Raising a lower bound a few operators at a time: 8 electrons in 6 orbitals of methyl hydroperoxide with its O2–O3 bond stretched to 2.00 Å

Methyl hydroperoxide (CH₄O₂, SMILES COO, with its heavy atoms numbered from the left), with its O2–O3 bond stretched from 1.43 to 2.00 Å. Bond lengths in Å: O3–H7 0.97. We keep 8 electrons in 6 localized RHF/def2-SVP orbitals, and freeze the other 18. Filled in the mean field: 1 = σ(O3–H7), 2 = sp(O3), 3 = p(O3), 4 = σ(O2–O3). Empty: 5 = σ*(O2–O3), 6 = σ*(O3–H7).

Let a_p and b_p remove an up and a down electron from orbital p, and E_pq = a_p†a_q + b_p†b_q. Then H = Σ h_pq E_pq + ½ Σ (pq|rs) (E_pq E_rs − δ_qr E_ps) is defined by these rounded integrals, with h_pq = h_qp and (pq|rs) = (qp|rs) = (rs|pq). Any others are set to zero. That can drop small repulsion integrals, apart from their mean field, which we add to h. With that and the rounding, this H is only a model of the active space. Energies are in millihartree.
h11 = −5149, h22 = −5201, h33 = −4890, h44 = −3825, h55 = −3582, h66 = −3546, h12 = −372, h14 = −76, h15 = 48, h16 = −893, h24 = −120, h25 = 30, h26 = 7, h45 = 1167, h46 = 32, h56 = −26
(11|11) = 872, (11|22) = 569, (11|33) = 667, (11|44) = 462, (11|55) = 455, (11|66) = 707, (22|22) = 886, (22|33) = 734, (22|44) = 497, (22|55) = 500, (22|66) = 507, (33|33) = 786, (33|44) = 491, (33|55) = 489, (33|66) = 555, (44|44) = 541, (44|55) = 549, (44|66) = 395, (55|55) = 589, (55|66) = 390, (66|66) = 663
(12|12) = 19, (13|13) = 64, (14|14) = 32, (15|15) = 29, (16|16) = 174, (23|23) = 115, (24|24) = 52, (25|25) = 57, (26|26) = 38, (34|34) = 21, (35|35) = 21, (36|36) = 26, (45|45) = 234, (46|46) = 13, (56|56) = 14
(11|12) = 32, (11|16) = 105, (11|25) = 13, (11|26) = 53, (11|45) = −195, (22|16) = 162, (22|25) = 10, (22|26) = −64, (22|45) = −223, (22|46) = −23, (22|56) = 27, (33|12) = 37, (33|16) = 171, (33|45) = −212, (33|56) = 11, (44|12) = 16, (44|14) = 24, (44|15) = −19, (44|16) = 92, (44|24) = 30, (44|25) = −33, (44|45) = −11, (55|12) = 17, (55|14) = 18, (55|15) = −15, (55|16) = 101, (55|24) = 18, (55|25) = −28, (55|45) = 21, (66|14) = −10, (66|16) = 21, (66|26) = 45, (66|45) = −152, (66|46) = 10
(12|16) = 27, (12|25) = 10, (12|26) = 17, (12|45) = −16, (13|23) = 51, (13|36) = 32, (14|15) = −30, (14|24) = 22, (14|25) = −24, (14|46) = 13, (14|56) = −16, (15|24) = −22, (15|25) = 23, (15|46) = −14, (15|56) = 17, (16|26) = −18, (16|45) = −73, (16|46) = −12, (23|34) = 10, (23|36) = 22, (24|25) = −53, (24|26) = −13, (24|56) = −10, (25|26) = 14, (25|56) = 10, (34|35) = −20, (46|56) = −13

E₀ is the lowest energy of this finite-basis H for 8 electrons with total spin 0. ⟨H⟩ is linear in the moments γ_pq = ⟨E_pq⟩ and Γ(pq|rs) = ⟨E_pq E_rs⟩ − δ_qr γ_ps, the spin-free one- and two-electron reduced density matrices (RDMs). As H is real, we can take the state to be real, with γ_pq = γ_qp and Γ(pq|rs) = Γ(rs|pq) = Γ(qp|sr). Minimizing ⟨H⟩ over all values of the moments that meet a chosen set of necessary conditions is a semidefinite program, and gives a lower bound (the variational 2-RDM method, or bootstrap).

Our operators are the excitations E_pq, the triplet excitations M_pq = √6 b_p†a_q, the singlet pairs S_pq = b_q a_p + b_p a_q, the triplet pairs T_pq = √6 a_q a_p, the hole pairs S† and T†, and c_p = √2 a_p and c†. The square roots only clear fractions. Averaging a state over all directions of its spin leaves γ and Γ unchanged, so we always do so, for trial states too. Then γ and Γ determine the averages of our operators' products. Normal ordering gives
⟨E_pq†E_rs⟩ = δ_pr γ_qs + Γ(qp|rs)
⟨M_pq†M_rs⟩ = 3δ_pr γ_qs − Γ(qp|rs) − 2Γ(qs|rp)
⟨S_pq†S_rs⟩ = Γ(pr|qs) + Γ(ps|qr)
⟨T_pq†T_rs⟩ = Γ(pr|qs) − Γ(ps|qr)
For holes, add 2δ_pq w_rs + 2δ_rs w_pq − δ_ps w_rq − δ_rq w_ps to each Γ(pq|rs), where w = δ − γ.

The N-representability conditions that we impose are:
- Sum rules, two for the number of electrons and one for the total spin: Σ γ_pp = 8, Σ_r Γ(pq|rr) = 7γ_pq and Σ_r Γ(pr|rq) = −2γ_pq.
- Box bounds: 0 ≤ γ_pp ≤ 2, 0 ≤ Γ(pp|qq) ≤ 4, and any other γ is within ±1 and Γ within ±2.
- ⟨A†A⟩ ≥ 0 for each single operator A above.
- The square O†O has ⟨O†O⟩ ≥ 0 for every real combination O of the operators in a chosen basis, so that their moment matrix ⟨A†B⟩ is positive semidefinite. It has a block for each type of operator, and the constant 1 counts as type E. Complete blocks give the P (S, T), Q (S†, T†) and G (E, M) conditions.

This H is small enough to diagonalize, so we do that first. To make a trial state, we take the main kets of the exact lowest state, and optimize and round their amplitudes. This trial state, which we don't normalize, gives an upper bound. In its kets, pq creates the singlet pair a_p†b_q† + a_q†b_p†, and pp creates a_p†b_p†.
ψ = 100|11 22 33 44⟩ − 40|11 22 33 55⟩ − 9|22 33 44 66⟩ − 5|11 24 33 55⟩ + 4|22 33 55 66⟩ + 3|11 22 33 45⟩ − 3|11 25 33 44⟩ − 3|11 33 44 55⟩ − 3|12 33 44 66⟩ − 2|11 33 44 66⟩ − 2|14 22 33 56⟩ + |11 22 33 56⟩ − |11 22 44 66⟩ − |11 33 44 56⟩ + |11 33 55 66⟩ + |12 33 55 66⟩ − |14 22 33 66⟩ + |15 22 33 44⟩ + |16 22 33 45⟩
Its energy is U ≈ −22089.029, and its correlation energy, counted from its first ket, is 118. The orbitals hold 1.98, 1.99, 2.00, 1.72, 0.29 and 0.02 electrons. By the gap we mean U minus the lower bound, and by a gain or loss a rise or fall of the lower bound. We also solve with complete blocks beforehand, and use that bound and E₀ to judge our progress and decide when to stop.

We start with the operators that come nearest to annihilating ψ, those whose ⟨A†A⟩ in ψ is under 0.2 times its average over all states with this number and spin:
Block E: E12, E13, E14, E15, E16, E21, E23, E24, E25, E26, E31, E32, E34, E35, E36, E46, E56, E66
Block M: all but M41, M42, M43, M45, M51, M52, M53, M54, M61, M62, M63, M64 and M65
Block S: S16, S26, S36, S45, S46, S56, S66
Block S†: all but S44†, S46†, S55†, S56† and S66†
Block T: T16, T26, T36, T45, T46, T56
Block T†: all but T46† and T56†
Block c: c6
Block c†: c1†, c2†, c3†
The bound is then −25088.

At each step we look for single operators or small groups that would rule out the current minimizer, and shortlist them, mainly by cheap estimates that use ψ. We try each candidate by solving again, and keep the one that raises the bound most per operator. Those that we show or work through are picked afterwards: the winner, and a sample that favours large gains and violations. Choices are made before rounding, and ties or very near ties are broken arbitrarily. Gains, losses and computed bounds follow from the rounded gaps, so a very small gain or loss shows as zero. Moments, matrix entries, weights and other diagnostics are each rounded from unrounded values, so they can disagree in the last digits, or show as zero when small. Numbers are computed in floating point unless they are called proved. Proved bounds are rounded outwards, and the windows between them come from the printed numbers, as do percentages. By the minimizer we mean the optimal moments, taken near their analytic centre if they aren't unique.

In tables, O combines the new operators, and perhaps some already in the basis, so that its square has a negative average at the minimizer.

Steps 1 and 2, showing only what we keep:
step | gap | add | O | ⟨O†O⟩ | in ψ | gain
1 | 2999 | M41 | M41 − 0.7 M14 − 0.7 M24 | −16 | 0.8 | 700
2 | 2299 | S66† | S66† + 0.9 S11† + 0.9 S33† | −11 | 3.3 | 558

The dual solution is a certificate: it writes ⟨H⟩ as the bound plus nonnegative terms, such as weighted squares. A term's slack is its value in ψ, so the slacks add up to the gap and show where the bound, or ψ, falls short. In a tight certificate, an operator's square can therefore have a large weight only if the operator nearly annihilates ψ. A certificate's split into squares isn't unique, so squares that we quote in different places can come from different splits.

Step 3. The gap is 1741. We try 31 candidates, and show 13.
(a) The minimizer has Γ(15|25) = −2 (0.00 in ψ; coefficient 46 in ⟨H⟩, counting every term with this moment), Γ(25|25) = −2 (−0.05 in ψ; coefficient 57 in ⟨H⟩), Γ(25|52) = −1.11 (−0.28 in ψ; coefficient 57 in ⟨H⟩), γ22 = 1.93, γ55 = 1.21, Γ(15|51) = −1.07 and Γ(15|52) = −0.10. For O = E52 + 0.8 E15 + 0.8 E25,
⟨O†O⟩ = [γ22 + Γ(25|52)] + 0.64[γ55 + Γ(15|51)] + 0.64[γ55 + Γ(25|52)] + 1.6Γ(15|25) + 1.6Γ(25|25) + 1.28Γ(15|52) = 0.82 + 0.09 + 0.06 − 3.20 − 3.20 − 0.13 = −5.56, against 1.6 in ψ.
Adding E52 would constrain Γ(25|25), Γ(15|25) and Γ(25|26), whose box-bound terms have slack 111 + 92 + 56 = 259. It gains 264.
(b) The minimizer has Γ(16|45) = 2 (0.07 in ψ; coefficient −146 in ⟨H⟩), Γ(45|45) = −2 (−0.68 in ψ; coefficient 234 in ⟨H⟩), Γ(16|54) = 1.23 (−0.03 in ψ; coefficient −146 in ⟨H⟩), γ44 = 1.71, γ66 = 0.26, Γ(16|61) = −0.19 and Γ(45|54) = −1.15. For O = E16 − E45 − E54,
⟨O†O⟩ = [γ66 + Γ(16|61)] + [γ55 + Γ(45|54)] + [γ44 + Γ(45|54)] − 2Γ(16|54) − 2Γ(16|45) + 2Γ(45|45) = 0.07 + 0.06 + 0.56 − 2.46 − 4.00 − 4.00 = −9.77, against 0.6 in ψ.
Adding E45 and E54 would constrain Γ(45|45) and Γ(16|45), whose box-bound terms have slack 308 + 282 = 590. They gain 789, and separately they gain 145 and 256.
(c) The minimizer has Γ(45|55) = −2 (−0.02 in ψ; coefficient 42 in ⟨H⟩), γ45 = 0.61, Γ(44|55) = 2.08 and Γ(55|55) = 0.43. For O = S45† + S55†,
⟨O†O⟩ = [2 − γ44 − γ55 + Γ(44|55) + Γ(45|54)] + [4 − 4γ55 + 2Γ(55|55)] + 2[2Γ(45|55) − 2γ45] = 0.01 + 0.02 − 10.44 = −10.41, against 3.2 in ψ.
Adding S55† would constrain Γ(45|55), Γ(25|25), Γ(15|25), Γ(15|15) and 2 more, whose box-bound terms have slack 123 + 111 + 92 + 58 + 70 = 454. It gains 398.
Gains from other candidates: E45 → 145; E65 → 191; M51 → 343; M54 → 109; M65 → 108; S14 → 107; S44† → 261; S46† → 161; T15 → 122; T46† → 168.
We keep S55†, which puts a singlet pair into σ*(O2–O3).

Step 4. The gap is 1343. We try 30 candidates, and show 8.
Slack in each block or other part of the certificate, leaving out any that rounds to zero: box bounds 1207, single operators 55, M 23, S 2, S† 52, T† 4.
(a) The minimizer has Γ(25|26) = −2 (−0.02 in ψ; coefficient 28 in ⟨H⟩), γ22 = 1.96, γ66 = 0.27, Γ(22|55) = 2.21, Γ(22|66) = 0.50, Γ(25|52) = −1.07 and Γ(26|62) = −0.26. For O = M26 − 0.8 M52,
⟨O†O⟩ = [3γ66 − 2Γ(22|66) − Γ(26|62)] + 0.64[3γ22 − 2Γ(22|55) − Γ(25|52)] + 4.8Γ(25|26) = 0.07 + 1.62 − 9.60 = −7.91, against 3.2 in ψ.
Adding M52 would constrain Γ(25|26), whose box-bound term has slack 56. It gains 73.
(b) The minimizer has Γ(34|34) = −2 (0.00 in ψ; coefficient 21 in ⟨H⟩), Γ(33|33) = 0.04 (2.00 in ψ), γ33 = 1.02, γ44 = 1.71 and Γ(44|44) = 1.43. For O = S33† + S44†,
⟨O†O⟩ = [4 − 4γ33 + 2Γ(33|33)] + [4 − 4γ44 + 2Γ(44|44)] + 4Γ(34|34) = 0.00 + 0.02 − 8.00 = −7.98, against 0.55 in ψ.
Adding S44† would constrain Γ(45|45), Γ(24|24), γ45, Γ(34|34) and Γ(46|46), whose box-bound terms have slack 308 + 105 + 64 + 42 + 26 = 545. It gains 626.
(c) The minimizer has Γ(16|45) = 2 (0.07 in ψ; coefficient −146 in ⟨H⟩), Γ(15|46) = 2 (0.02 in ψ; coefficient −28 in ⟨H⟩), Γ(11|55) = 2.11 (0.57 in ψ), γ11 = 1.91, Γ(15|51) = −1.02, Γ(44|66) = 0.25 and Γ(46|64) = −0.03. For O = M46 + 0.8 M51,
⟨O†O⟩ = [3γ66 − 2Γ(44|66) − Γ(46|64)] + 0.64[3γ11 − 2Γ(11|55) − Γ(15|51)] − 1.6[Γ(15|46) + 2Γ(16|45)] = 0.34 + 1.62 − 9.60 = −7.64, against 3.0 in ψ.
Adding M51 would constrain Γ(16|45) and Γ(15|46), whose box-bound terms have slack 282 + 56 = 338. It gains 229.
Gains from other candidates: E42 → 206; E64 → 90; M64 → 219; S14 → 108; T15 → 124.
We keep S44†, which puts a singlet pair into σ(O2–O3). To see why S44† and S55† go together, note that S44†|11 22 33 55⟩ = S55†|11 22 33 44⟩. These kets have amplitudes −40 and 100 in ψ, so they cancel in S44† + 0.4 S55†. Its square averages to 0.0009 in ψ, against 0.55 for S44† alone. The new certificate has S44† in the square of S44† + 0.48 S55† − 0.13 S45† + 0.11 S22† + …, with weight 121, and its cross terms with S44† supply all of the coefficient 234 of Γ(45|45) in ⟨H⟩.

Step 5. The gap is 717. We try 27 candidates.
Terms with most slack, taking at most one from each block: 146(2 − Γ(16|45)) has 282; 41(2 + Γ(14|56)) has 84.
As a check, we then solve for each operator not yet in block E, with these gains: the constant → 35; E11 → 34; E22 → 35; E33 → 38; E41 → 69; E42 → 97; E43 → 0; E44 → 20; E45 → 158; E51 → 39; E52 → 57; E53 → 0; E54 → 238; E55 → 84; E61 → 4; E62 → 98; E63 → 0; E64 → 66; E65 → 190.
And for each not yet in block M: M42 → 70; M43 → 0; M45 → 155; M51 → 139; M52 → 71; M53 → 0; M54 → 79; M61 → 5; M62 → 104; M63 → 0; M64 → 210; M65 → 96.
And for each not yet in block S: S11 → 5; S12 → 1; S13 → 0; S14 → 111; S15 → 76; S22 → 105; S23 → 0; S24 → 7; S25 → 61; S33 → 0; S34 → 0; S35 → 32; S44 → 4; S55 → 78.
The best of these is also the best of our candidates. We keep E54, which moves an electron from σ(O2–O3) to σ*(O2–O3).

Step 6. The gap is 479. We try 24 candidates, and show 10.
Slack by part: box bounds 378, E 35, M 22, S 3, S† 39, T† 2.
Terms with most slack: 41(2 + Γ(14|56)) has 84; 28(2 + Γ(25|26)) has 56.
(a) The minimizer has Γ(24|56) = 2 (0.00 in ψ; coefficient −20 in ⟨H⟩), γ44 = 1.68, γ55 = 0.32, Γ(24|42) = −1.64 and Γ(56|65) = 0.09. For O = E24 − 0.9 E65,
⟨O†O⟩ = [γ44 + Γ(24|42)] + 0.81[γ55 + Γ(56|65)] − 1.8Γ(24|56) = 0.04 + 0.33 − 3.60 = −3.23, against 0.25 in ψ.
Adding E65 would constrain Γ(14|56), γ56 and Γ(24|56), whose box-bound terms have slack 84 + 48 + 40 = 172. It gains 195.
(b) The minimizer has Γ(25|26) = −2 (−0.02 in ψ; coefficient 28 in ⟨H⟩), γ22 = 1.95, Γ(22|55) = 0.60, Γ(22|66) = 0.57, Γ(25|52) = −0.29 and Γ(26|62) = −0.29. For O = M25 − 0.7 M62,
⟨O†O⟩ = [3γ55 − 2Γ(22|55) − Γ(25|52)] + 0.49[3γ22 − 2Γ(22|66) − Γ(26|62)] + 4.2Γ(25|26) = 0.05 + 2.45 − 8.40 = −5.90, against 2.8 in ψ.
Adding M62 would constrain Γ(25|26), Γ(24|26), Γ(26|55) and Γ(26|44), whose box-bound terms have slack 56 + 52 + 18 + 2 = 128. It gains 105.
Gains from other candidates: E45 → 195; E52 → 59; M42 → 70; M45 → 150; S46† → 166; S56† → 142; T15 → 147; T46† → 173.
We keep E65, which moves an electron from σ*(O2–O3) to σ*(O3–H7).

Step 7. The gap is 284.0. We try 24 candidates, and show 10.
Terms with most slack: 28(2 + Γ(25|26)) has 56; 28(2 − Γ(15|46)) has 56; 26(2 − Γ(24|26)) has 52.
(a) The minimizer has Γ(25|26) = −2 (−0.02 in ψ; coefficient 28 in ⟨H⟩), Γ(22|22) = 1.89, Γ(55|66) = 0.21 and Γ(56|65) = 0.05. For O = S56 + 0.7 S22,
⟨O†O⟩ = [Γ(55|66) + Γ(56|65)] + 0.98Γ(22|22) + 2.8Γ(25|26) = 0.26 + 1.85 − 5.60 = −3.49, against 1.9 in ψ.
Adding S22 would constrain Γ(25|26) and Γ(24|26), whose box-bound terms have slack 56 + 52 = 108. It gains 103.3.
(b) The minimizer has γ56 = −0.38 (−0.01 in ψ; coefficient −52 in ⟨H⟩) and Γ(45|55) = −0.33 (−0.02 in ψ; coefficient 42 in ⟨H⟩). For A = M45, B = M46 and C = M55,
⟨A†A⟩ = 3γ55 − 2Γ(44|55) − Γ(45|54) = 1.05
⟨A†B⟩ = 3γ56 − 2Γ(44|56) − Γ(45|64) = −1.07, ⟨B†B⟩ = 3γ66 − 2Γ(44|66) − Γ(46|64) = 0.30
⟨A†C⟩ = −3Γ(45|55) = 1.00, ⟨B†C⟩ = −2Γ(45|56) − Γ(46|55) = 0.06, ⟨C†C⟩ = 3γ55 − 3Γ(55|55) = 0.50
So O = A + B − 0.8C has ⟨O†O⟩ = −2.2, against 0.72 in ψ.
Adding M45 gains 17.5.
(c) The minimizer has γ22 = 1.94, γ55 = 0.48 and γ66 = 0.37. For O = S22† + 0.8 S56†,
⟨O†O⟩ = [4 − 4γ22 + 2Γ(22|22)] + 0.64[2 − γ55 − γ66 + Γ(55|66) + Γ(56|65)] + 3.2Γ(25|26) = 0.02 + 0.90 − 6.40 = −5.48, against 1.0 in ψ.
Adding S56† would constrain Γ(25|26) and Γ(15|46), whose box-bound terms have slack 56 + 56 = 112. It gains 125.3.
Gains from other candidates: E51 → 44.9; E52 → 54.4; E62 → 100.5; M42 → 52.0; M62 → 103.9; S14 → 63.8; T15 → 11.7.
We keep S56†, which puts a singlet pair into σ*(O2–O3) and σ*(O3–H7). Note that S14†|14 22 33 56⟩ = −2 S56†|11 22 33 44⟩ and S14†|16 22 33 45⟩ = S56†|11 22 33 44⟩. In ψ, |14 22 33 56⟩, |16 22 33 45⟩ and |11 22 33 44⟩ have amplitudes −2, 1 and 100, so they cancel in S14† − 0.05 S56†. Its square averages to 0.0029 in ψ, against 0.0074 for S14† alone. The new certificate has S56† in the square of S14† − 0.64 S15† − 0.5 S22† − 0.12 S56† + …, with weight 114, and its cross terms with S56† supply all of the coefficient −28 of Γ(15|46) in ⟨H⟩.

Step 8. The gap is 158.7. We try 24 candidates, and show 11.
(a) The minimizer has Γ(24|26) = 2 (0.00 in ψ; coefficient −26 in ⟨H⟩), γ22 = 1.94, γ44 = 1.57, γ66 = 0.36, Γ(22|22) = 1.89, Γ(44|66) = 0.43 and Γ(46|64) = −0.09. For O = S22† − S46†,
⟨O†O⟩ = [4 − 4γ22 + 2Γ(22|22)] + [2 − γ44 − γ66 + Γ(44|66) + Γ(46|64)] − 4Γ(24|26) = 0.02 + 0.41 − 8.00 = −7.57, against 0.28 in ψ.
Adding S46† gains 79.2.
(b) The minimizer has γ56 = −0.38 (−0.01 in ψ; coefficient −52 in ⟨H⟩) and γ66 = 0.36 (0.02 in ψ). For A = T45† and B = T46†,
⟨A†A⟩ = 6 − 3γ44 − 3γ55 + Γ(44|55) − Γ(45|54) = 0.47
⟨A†B⟩ = −3γ56 + Γ(44|56) − Γ(45|64) = 1.08, ⟨B†B⟩ = 6 − 3γ44 − 3γ66 + Γ(44|66) − Γ(46|64) = 0.72
So O = A − 0.9B has ⟨O†O⟩ = −0.89, against 0.64 in ψ.
Adding T46† gains 19.3.
(c) For O = S46 − 0.7 S22,
⟨O†O⟩ = [Γ(44|66) + Γ(46|64)] + 0.98Γ(22|22) − 2.8Γ(24|26) = 0.34 + 1.85 − 5.60 = −3.41, against 2.0 in ψ.
Adding S22 gains 49.2.
Gains from other candidates: the constant → 4.6; E11 → 4.9; E42 → 51.4; E45 → 65.9; E62 → 47.9; M42 → 52.5; M62 → 50.5; T56† → 3.3.
We keep S46†, which puts a singlet pair into σ(O2–O3) and σ*(O3–H7). The new certificate has S46† in the square of S14† − 0.83 S45† − 0.66 S15† + 0.37 S46† − 0.18 S22† + …, with weight 96, and its cross terms with S46† supply all of the coefficient −26 of Γ(24|26) in ⟨H⟩.

Step 9. The gap is 79.5. We try 26 candidates.
Slack by part: E 35, M 14, S 1, S† 29, T† 1.
As a check, we then solve for each operator not yet in block E, with these gains: the constant → 0.2; E11 → 0.3; E22 → 0.2; E33 → 0.2; E41 → 0.8; E42 → 0.1; E43 → 0.0; E44 → 0.2; E45 → 42.0; E51 → 3.9; E52 → 0.8; E53 → 0.0; E55 → 1.1; E61 → 20.7; E62 → 4.3; E63 → 0.1; E64 → 2.2.
And for each not yet in block M: M42 → 1.2; M43 → 0.1; M45 → 3.1; M51 → 0.2; M52 → 0.6; M53 → 0.1; M54 → 0.3; M61 → 1.2; M62 → 0.6; M63 → 0.0; M64 → 1.7; M65 → 0.4.
And for each not yet in block S: S11 → 2.0; S12 → 0.7; S13 → 0.0; S14 → 0.1; S15 → 0.9; S22 → 0.1; S23 → 0.0; S24 → 0.0; S25 → 0.3; S33 → 0.1; S34 → 0.0; S35 → 0.0; S44 → 0.0; S55 → 6.0.
And for each not yet in block T†: T46† → 1.6; T56† → 3.8.
The best of these is also the best of our candidates. We keep E45, which moves an electron from σ*(O2–O3) to σ(O2–O3). Note that E45|11 22 33 55⟩ = E54|11 22 33 44⟩. These kets have amplitudes −40 and 100 in ψ, so they cancel in E45 + 0.4 E54. Its square averages to 0.011 in ψ, against 0.28 for E45 alone. The new certificate has E45 in the square of E45 − 0.82 E16 + 0.65 E21 + 0.51 E54 + …, with weight 78, and its cross terms with E45 supply −127 of the coefficient −146 of Γ(16|54) in ⟨H⟩.

Step 10. The gap is 37.5. We try 29 candidates, and show 7.
Slack by part: E 13.3, M 4.6, S 0.9, S† 17.8, T† 0.9.
Terms with most slack: the square of S11† + 0.24 S66† + 0.24 S22† − 0.2 S12† + … with weight 177 has 13; the square of E16 − 0.36 E45 − 0.35 E54 + 0.26 E25 + … with weight 168 has 10; the square of M56 + 0.55 M46 + 0.32 M21 + 0.22 M11 + … with weight 63 has 3.8.
(a) The minimizer has Γ(45|55) = −0.16 (−0.02 in ψ; coefficient 42 in ⟨H⟩), Γ(45|54) = −0.18 (−0.01 in ψ; coefficient 234 in ⟨H⟩), Γ(44|44) = 1.74, Γ(44|45) = −0.06, Γ(44|55) = 0.34, Γ(45|45) = −0.52 and Γ(55|55) = 0.21. For O = S45 + S55 + 0.3 S44,
⟨O†O⟩ = [Γ(44|55) + Γ(45|54)] + 2Γ(55|55) + 0.18Γ(44|44) + 4Γ(45|55) + 1.2Γ(44|45) + 1.2Γ(45|45) = 0.16 + 0.42 + 0.31 − 0.64 − 0.07 − 0.62 = −0.44, against 0.035 in ψ.
Adding S44 and S55 gains 8.9, and separately they gain 0.0 and 0.8.
(b) The minimizer has Γ(16|45) = 0.35 (0.07 in ψ; coefficient −146 in ⟨H⟩) and Γ(16|16) = −0.37 (−0.18 in ψ; coefficient 174 in ⟨H⟩). For A = E16, B = E45, C = E54 and D = E61,
⟨A†A⟩ = γ66 + Γ(16|61) = 0.08
⟨A†B⟩ = Γ(16|54) = −0.100, ⟨B†B⟩ = γ55 + Γ(45|54) = 0.20
⟨A†C⟩ = Γ(16|45) = 0.35, ⟨B†C⟩ = Γ(45|45) = −0.52, ⟨C†C⟩ = γ44 + Γ(45|54) = 1.60
⟨A†D⟩ = Γ(16|16) = −0.37, ⟨B†D⟩ = Γ(16|45) = 0.35, ⟨C†D⟩ = Γ(16|54) = −0.10, ⟨D†D⟩ = γ11 + Γ(16|61) = 1.88
So O = A − 0.7B − 0.4C + 0.3D has ⟨O†O⟩ = −0.17, against 0.091 in ψ.
Adding E61 gains 15.6.
Gains from other candidates: E64 → 0.2; M45 → 0.5; M45 and M54 → 6.5; T46† → 2.4; T56† → 0.4.
We keep E61, which moves an electron from σ(O3–H7) to σ*(O3–H7). Note that E16|22 33 44 66⟩ = E61|11 22 33 44⟩. These kets have amplitudes −9 and 100 in ψ, so they cancel in E16 + 0.09 E61. Its square averages to 0.0047 in ψ, against 0.021 for E16 alone. The new certificate has E61 in the square of E16 − 0.42 E45 − 0.26 E54 + 0.17 E61 + …, with weight 195, and its cross terms with E61 supply 68 of the coefficient 174 of Γ(16|16) in ⟨H⟩.

Step 11. The gap is 21.94. We try 30 candidates, and show 7.
add | O | ⟨O†O⟩ | in ψ | gain
E11, E44, E55 | E45 + 0.5 E55 − 0.4 E11 + 0.4 E44 + 0.4 E54 | −0.090 | 0.019 | 9.64
E33 | E16 − 0.6 E26 + 0.3 E45 − 0.3 E66 + 0.15 E61 + 0.1 E33 | −0.011 | 0.067 | 0.88
E55 | E45 + 0.4 E54 + 0.4 E55 − 0.3 E66 | −0.042 | 0.088 | 2.81
M42 | M56 − 0.7 M22 + 0.6 M46 − 0.3 M12 − 0.12 M42 + 0.05 M41 | −0.0015 | 0.068 | 0.11
M45, M54 | M45 − 0.7 M55 + 0.5 M44 − 0.3 M54 | −0.21 | 0.038 | 3.82
S44, S55 | S45 + S55 + 0.3 S44 | −0.31 | 0.035 | 6.10
T46† | T14† − T15† + 0.5 T46† | −0.14 | 0.20 | 1.60
We keep E11, E44 and E55. The sum E11 + E66 counts the electrons in σ(O3–H7) and σ*(O3–H7) together, and that number fluctuates much less than its parts: its variance is 0.0044 in ψ, against 0.037 for E11 alone. The new certificate has E11 in the square of E45 − 0.57 E11 + 0.56 E55 − 0.5 E66 + 0.41 E54 + …, with weight 129, and its cross terms with E11 supply −206 of the coefficient −390 of Γ(11|45) in ⟨H⟩.

Step 12. The gap is 12.30. We try 29 candidates, and show 11.
(a) The minimizer has Γ(16|66) = 0.010 (0.000 in ψ; coefficient 42 in ⟨H⟩) and Γ(16|16) = −0.22 (−0.18 in ψ; coefficient 174 in ⟨H⟩). For A = M16, B = M66 and C = M61,
⟨A†A⟩ = 3γ66 − 2Γ(11|66) − Γ(16|61) = 0.074
⟨A†B⟩ = −3Γ(16|66) = −0.030, ⟨B†B⟩ = 3γ66 − 3Γ(66|66) = 0.040
⟨A†C⟩ = −3Γ(16|16) = 0.652, ⟨B†C⟩ = 3γ16 − 3Γ(16|66) = −0.05, ⟨C†C⟩ = 3γ11 − 2Γ(11|66) − Γ(16|61) = 5.87
So O = A + 0.5B − 0.1C has ⟨O†O⟩ = −0.013, against 0.010 in ψ.
Adding M61 gains 0.93.
(b) The minimizer has Γ(16|16) = −0.22 (−0.18 in ψ; coefficient 174 in ⟨H⟩) and Γ(16|45) = 0.105 (0.070 in ψ; coefficient −146 in ⟨H⟩). For A = E16, B = E61, C = E54 and D = E62,
⟨A†A⟩ = γ66 + Γ(16|61) = 0.0327
⟨A†B⟩ = Γ(16|16) = −0.2173, ⟨B†B⟩ = γ11 + Γ(16|61) = 1.96
⟨A†C⟩ = Γ(16|45) = 0.1049, ⟨B†C⟩ = Γ(16|54) = −0.050, ⟨C†C⟩ = γ44 + Γ(45|54) = 1.70
⟨A†D⟩ = Γ(16|26) = 0.094, ⟨B†D⟩ = γ12 + Γ(16|62) = 0.00, ⟨C†D⟩ = Γ(26|54) = 0.00, ⟨D†D⟩ = γ22 + Γ(26|62) = 1.95
So O = A + 0.1B − 0.06C − 0.05D has ⟨O†O⟩ = −0.0016, against 0.0022 in ψ.
Adding E62 gains 1.39.
Gains from other candidates: the constant → 1.38; E22 → 1.27; E51 → 0.17; M45, M54 and M61 → 1.89; M54 → 0.10; M54, M61 and M62 → 3.27; S11 → 0.78; S14 → 0.04; T46† → 0.57.
We keep E62, which moves an electron from sp(O3) to σ*(O3–H7).

Steps 13 to 19, showing only what we keep:
step | gap | add | O | ⟨O†O⟩ | in ψ | gain
13 | 10.91 | 1 | E16 − 0.7 E66 − 0.53 E11 + 0.1 E61 − 0.06 E54 + 1.1 | −0.0041 | 0.0078 | 1.31
14 | 9.60 | M54, M61 | M16 − 0.1 M61 + 0.05 M54 | −0.017 | 0.011 | 1.44
15 | 8.16 | M62 | M16 − 0.8 M26 − 0.1 M61 + 0.06 M62 + 0.05 M54 | −0.013 | 0.0087 | 0.75
16 | 7.41 | E42 | (no short one found with round coefficients and a sizeable violation) | – | – | 0.50
17 | 6.91 | E64 | E16 − 0.3 E46 + 0.13 E45 + 0.1 E61 − 0.04 E64 − 0.03 E62 | −0.0014 | 0.0027 | 0.35
18 | 6.56 | E52 | E26 − 0.6 E45 − 0.24 E54 − 0.05 E55 + 0.04 E52 + 0.03 E62 | −0.0013 | 0.0027 | 0.30
19 | 6.26 | T46† | T45† − 0.4 T26† + 0.3 T15† − 0.14 T46† | −0.0053 | 0.0050 | 0.19

With 22 operators added, the bound is −22095.10 and the gap is 6.07. We stop here to keep the program small.

Gains from completing one block: E → 0.37; M → 0.39; S → 0.72; T → 0.00; T† → 0.06.
Completing every block, which gives all of P, Q and G, would leave a gap of 4.45. Adding the T1 and T2 conditions as well, ⟨O†O + OO†⟩ ≥ 0 for every cubic O, would leave 1.236.

Call an orbital full if it holds over 1.5 electrons in ψ, empty if under 0.5, and otherwise half-full. This is what the bound loses when a whole class of operators is taken out of the basis, leaving aside the constant and any linear operators:
block | takes electrons from | puts them into | operators | loss
E | full | full | 12 | 13.04
E | empty | full | 8 | 225.6
E | full | empty | 5 | 213.0
E | empty | empty | 4 | 17.15
M | full | full | 14 | 0.45
M | empty | full | 7 | 2.20
M | full | empty | 3 | 2.02
M | empty | empty | 3 | 0.30
S | empty, full | – | 5 | 0.04
S | empty, empty | – | 2 | 0.04
S† | – | full, full | 10 | 320
S† | – | empty, full | 8 | 91.2
S† | – | empty, empty | 3 | 187.8
T | empty, full | – | 5 | 0.00
T | empty, empty | – | 1 | 0.00
T† | – | full, full | 6 | 0.90
T† | – | empty, full | 8 | 1.05

The sum-of-squares certificate for the conditions that we chose, rounded to rational numbers and verified in exact arithmetic, proves E₀ ≥ −22095.10. These are some of its main squares:
weight | operator | slack
447 | E16 − 0.2 E66 − 0.15 E11 + 0.57 + … | 0.7
186 | S22† + 0.43 S12† − 0.21 S26† + 0.15 S33† + … | 0.3
169 | E45 + 0.53 E55 + 0.51 E44 + 0.38 E54 + … | 0.5
95 | M16 + 0.31 M66 − 0.27 M26 + 0.19 M11 + … | 0.3
65 | E11 + 0.96 E66 − 0.44 E12 − 1.31 + … | 0.2
50 | S44† + 0.38 S55† − 0.36 S45† − 0.15 S26† + … | 0.2
The sum E11 + E66 counts the electrons in σ(O3–H7) and σ*(O3–H7) together, and that number fluctuates much less than its parts: its variance is 0.0044 in ψ, against 0.044 for E66 alone.

With the trial state, we have proved −22095.10 ≤ E₀ ≤ −22089.02, a window of 6.08, or 5.2% of ψ's correlation energy. Our earlier diagonalization gave E₀ ≈ −22090.21, so the lower bound is off by 4.89 and the upper by 1.19.